One electron on the bare nuclei of C₇H₆O (SMILES O=Cc1ccccc1)

The 14 nuclei of C₇H₆O are fixed by this idealized Z-matrix, in bohr and degrees:
O1
C2 O1 2.3
C3 C2 2.8 O1 122
C4 C3 2.65 C2 120 O1 0
C5 C4 2.65 C3 120 C2 180
C6 C5 2.65 C4 120 C3 0
C7 C6 2.65 C5 120 C4 0
C8 C7 2.65 C6 120 C5 0
H9 C2 2.1 O1 121 C3 180
H10 C4 2.05 C3 120 C2 0
H11 C5 2.05 C4 120 C3 180
H12 C6 2.05 C5 120 C4 180
H13 C7 2.05 C6 120 C5 180
H14 C8 2.05 C3 121 C2 0
One nonrelativistic electron in ℝ³ has H = −½Δ − Σ Zᵢ/rᵢ in atomic units. We enclose the deepest levels of this ion, C₇H₆O⁵⁵⁺.

Bounds are rounded outwards (lower ones down, upper ones up). Percentages come from the printed numbers.

Near a nucleus Z, the other 13 attract by Φ + U₁ + U₂ + …, where the multipole Uₗ has the angular mean square (Mₗrˡ)²/(2l+1), so M₁ is the field. Its 1s level should be near e = −Z²/2 − Φ. Distances are shown rounded, but all sums use them unrounded.
O1: Φ = 6/2.3 + 6/4.47 + 6/5.35 + 6/8.001 + 6/9.52 + 6/9.05 + 6/6.82 + 1/3.83 + 1/4.81 + 1/9.26 + 1/11.5 + 1/10.8 + 1/7.44 ≈ 8.885, so e ≈ −40.885. The fields, 1.1 from C2, 0.30 from C3, 0.21 from C4, 0.13 from C8 and 9 more, combine to M₁ = 1.95; M₂ = 0.570 and M₃ = 0.219.
C2: Φ = 8/2.3 + 6/2.8 + 2×6/4.72 + 2×6/7.15 + 6/8.1 + 1/2.1 + 1/5.12 + 2×1/8.80 + 1/10.15 + 1/5.15 ≈ 11.773, so e ≈ −29.773. The fields, 1.5 from O1, 0.77 from C3, 0.27 from C4, 0.27 from C8 and 9 more, combine to M₁ = 1.30; M₂ = 0.748 and M₃ = 0.367.
C3: Φ = 8/4.47 + 6/2.8 + 2×6/2.65 + 2×6/4.59 + 6/5.3 + 1/4.19 + 1/4.08 + 2×1/6.45 + 1/7.35 + 1/4.10 ≈ 13.382, so e ≈ −31.382. The fields, 0.85 from C4, 0.85 from C8, 0.77 from C2, 0.40 from O1 and 9 more, combine to M₁ = 0.474; M₂ = 0.620 and M₃ = 0.270.
C4: Φ = 8/5.35 + 6/4.72 + 2×6/2.65 + 2×6/4.59 + 6/5.3 + 1/6.57 + 1/2.05 + 1/4.08 + 1/6.45 + 1/7.35 + 1/6.46 ≈ 12.371, so e ≈ −30.371. The fields, 0.85 from C3, 0.85 from C5, 0.28 from C6, 0.28 from C8 and 9 more, combine to M₁ = 1.35; M₂ = 0.562 and M₃ = 0.232.
C5: Φ = 8/8.001 + 6/7.15 + 2×6/4.59 + 2×6/2.65 + 6/5.3 + 1/8.78 + 2×1/4.08 + 1/2.05 + 1/6.45 + 1/7.35 ≈ 11.496, so e ≈ −29.496. The fields, 0.85 from C4, 0.85 from C6, 0.28 from C3, 0.28 from C7 and 9 more, combine to M₁ = 1.55; M₂ = 0.511 and M₃ = 0.243.
C6: Φ = 8/9.52 + 6/8.1 + 6/5.3 + 2×6/4.59 + 2×6/2.65 + 1/9.24 + 1/6.45 + 2×1/4.08 + 1/2.05 + 1/6.43 ≈ 11.252, so e ≈ −29.252. The fields, 0.85 from C5, 0.85 from C7, 0.28 from C4, 0.28 from C8 and 9 more, combine to M₁ = 1.56; M₂ = 0.501 and M₃ = 0.239.
C7: Φ = 8/9.05 + 6/7.15 + 2×6/4.59 + 6/5.3 + 2×6/2.65 + 1/7.74 + 1/7.35 + 1/6.45 + 1/4.08 + 1/2.05 + 1/4.06 ≈ 11.397, so e ≈ −29.397. The fields, 0.85 from C6, 0.85 from C8, 0.28 from C3, 0.28 from C5 and 9 more, combine to M₁ = 1.55; M₂ = 0.507 and M₃ = 0.242.
C8: Φ = 8/6.82 + 6/4.72 + 2×6/2.65 + 2×6/4.59 + 6/5.3 + 1/5.10 + 2×1/6.45 + 1/7.35 + 1/4.08 + 1/2.05 ≈ 12.093, so e ≈ −30.093. The fields, 0.85 from C3, 0.85 from C7, 0.28 from C4, 0.28 from C6 and 9 more, combine to M₁ = 1.45; M₂ = 0.548 and M₃ = 0.239.

Cutting space into disjoint balls and their exterior, with Neumann conditions, lowers every level. For a nucleus alone in a ball of radius d, the slopes of hydrogen's regular s and p solutions at Zd give floors, in units of Z²: O (d = 1) has its first two levels above −0.501×64 and −0.159×64; C (d = 0.9) has its first two levels above −0.504×36 and −0.183×36; H (d = 0.6) has no level under −2.557. In C3's ball the others attract by at most Σ Z/(distance − 0.9) ≈ 8/3.57 + 6/1.9 + 2×6/1.75 + 2×6/3.69 + 6/4.4 + 1/3.29 + 1/3.18 + 2×1/5.55 + 1/6.45 + 1/3.20, which rounds up to 18.4. The exterior's potential is harmonic, so it is lowest on some ball's surface. For each ball, here are that attraction, the floors under its first two levels, and the floor under the potential on its surface.
ball | others | first | second | surface
O1 | 12.2 | −44.3 | −22.4 | −20.2
C2 | 16.5 | −34.7 | −23.1 | −23.2
C3 | 18.4 | −36.6 | −25.0 | −25.1
C4 | 16.8 | −35.0 | −23.4 | −23.5
C5 | 15.6 | −33.8 | −22.2 | −22.3
C6 | 15.3 | −33.5 | −21.9 | −22.0
C7 | 15.4 | −33.6 | −22.0 | −22.1
C8 | 16.4 | −34.6 | −23.0 | −23.1
H10 (the worst H) | 14.6 | −17.2 | – | −16.3
So at most 8 levels lie under ρ = −25.1, set by C3's surface, and the ground energy is at least −44.3, against −1568 for the united atom.

With that count, Temple's lower bound lies about σ²/(−25.1 − e) under the energy of a trial function with variance σ². A plain 1s has σ² ≈ M₁²/Z² + 9M₂²/2Z⁴ + 45M₃²/Z⁶. The factor 1 + Σ Uₗ(1/(lZ²) + r/((l+1)Z)), over l ≤ L, cancels those multipoles and gains about 9M₁²/4Z⁴ + 15M₂²/2Z⁶ + 525M₃²/8Z⁸.
O1: σ² ≈ 1.95²/64 + 0.570²/910 + 0.219²/5825 ≈ 0.060, and with every remainder bounded it is at most 0.061, costing 0.061/15.8 = 0.0039. Polarizing gains 0.0021 + 9.3×10⁻⁶ + 1.9×10⁻⁷, and leaves σ² ≤ 0.00054, 4.8×10⁻⁵, 3.6×10⁻⁵ for L = 1, 2, 3.
C2: σ² ≈ 1.30²/36 + 0.748²/288 + 0.367²/1037 ≈ 0.049, and with every remainder bounded it is at most 0.050, costing 0.050/4.67 = 0.011. Polarizing gains 0.0029 + 9.0×10⁻⁵ + 5.3×10⁻⁶, and leaves σ² ≤ 0.0023, 0.00031, 0.00012 for L = 1, 2, 3.
C3: σ² ≈ 0.474²/36 + 0.620²/288 + 0.270²/1037 ≈ 0.0076, and with every remainder bounded it is at most 0.0078, costing 0.0078/6.28 = 0.0012. Polarizing gains 0.00039 + 6.2×10⁻⁵ + 2.8×10⁻⁶, and leaves σ² ≤ 0.0015, 8.7×10⁻⁵, 8.4×10⁻⁶ for L = 1, 2, 3.
C4: σ² ≈ 1.35²/36 + 0.562²/288 + 0.232²/1037 ≈ 0.052, and with every remainder bounded it is at most 0.052, costing 0.052/5.27 = 0.0099. Polarizing gains 0.0032 + 5.1×10⁻⁵ + 2.1×10⁻⁶, and leaves σ² ≤ 0.0014, 0.00017, 9.7×10⁻⁵ for L = 1, 2, 3.
C5: σ² ≈ 1.55²/36 + 0.511²/288 + 0.243²/1037 ≈ 0.068, and with every remainder bounded it is at most 0.068, costing 0.068/4.40 = 0.015. Polarizing gains 0.0042 + 4.2×10⁻⁵ + 2.3×10⁻⁶, and leaves σ² ≤ 0.0013, 0.00023, 0.00016 for L = 1, 2, 3.
C6: σ² ≈ 1.56²/36 + 0.501²/288 + 0.239²/1037 ≈ 0.069, and with every remainder bounded it is at most 0.069, costing 0.069/4.15 = 0.017. Polarizing gains 0.0042 + 4.0×10⁻⁵ + 2.2×10⁻⁶, and leaves σ² ≤ 0.0013, 0.00023, 0.00016 for L = 1, 2, 3.
C7: σ² ≈ 1.55²/36 + 0.507²/288 + 0.242²/1037 ≈ 0.068, and with every remainder bounded it is at most 0.069, costing 0.069/4.30 = 0.016. Polarizing gains 0.0042 + 4.1×10⁻⁵ + 2.3×10⁻⁶, and leaves σ² ≤ 0.0013, 0.00023, 0.00016 for L = 1, 2, 3.
C8: σ² ≈ 1.45²/36 + 0.548²/288 + 0.239²/1037 ≈ 0.060, and with every remainder bounded it is at most 0.060, costing 0.060/4.99 = 0.012. Polarizing gains 0.0037 + 4.8×10⁻⁵ + 2.2×10⁻⁶, and leaves σ² ≤ 0.0014, 0.00020, 0.00013 for L = 1, 2, 3.

Lehmann's method treats the 8 functions together: if (H−λ)(H−ρ) is negative on the span of m of them, m levels lie between λ and ρ. Terms between sites are bounded by Cauchy–Schwarz. This and Ritz's upper bounds take 1.4 s of interval arithmetic. The table has each level's enclosure without polarization, its widths before rounding as L grows, and the best enclosure.
level | near | L=0 | widths at L=1, 2, 3 | best | width/Φ
1 | O1 | [−40.8884, −40.8845] | 3×10⁻⁵, 3×10⁻⁶, 2×10⁻⁶ | [−40.886637, −40.886634] | 3×10⁻⁵%
2 | C3 | [−31.3833, −31.3820] | 0.0002, 1×10⁻⁵, 2×10⁻⁶ | [−31.382507, −31.382504] | 2×10⁻⁵%
3 | C4 | [−30.3808, −30.3708] | 0.0003, 3×10⁻⁵, 2×10⁻⁵ | [−30.37408, −30.37406] | 0.0002%
4 | C8 | [−30.106, −30.093] | 0.0003, 4×10⁻⁵, 2×10⁻⁵ | [−30.09707, −30.09703] | 0.0003%
5 | C2 | [−29.784, −29.773] | 0.0005, 6×10⁻⁵, 2×10⁻⁵ | [−29.77633, −29.77629] | 0.0003%
6 | C5 | [−29.512, −29.496] | 0.0003, 5×10⁻⁵, 4×10⁻⁵ | [−29.50057, −29.50053] | 0.0003%
7 | C7 | [−29.413, −29.396] | 0.0003, 6×10⁻⁵, 4×10⁻⁵ | [−29.40115, −29.40110] | 0.0004%
8 | C6 | [−29.269, −29.252] | 0.0003, 6×10⁻⁵, 4×10⁻⁵ | [−29.25664, −29.25659] | 0.0004%

The C levels spread over at least 2.12, from C3 up to C6. To more digits C6's e is in [−29.2523314, −29.2523313], so level 8 lies between 0.00425 and 0.00431 below it. The balls' −44.3 was 8.3% too low.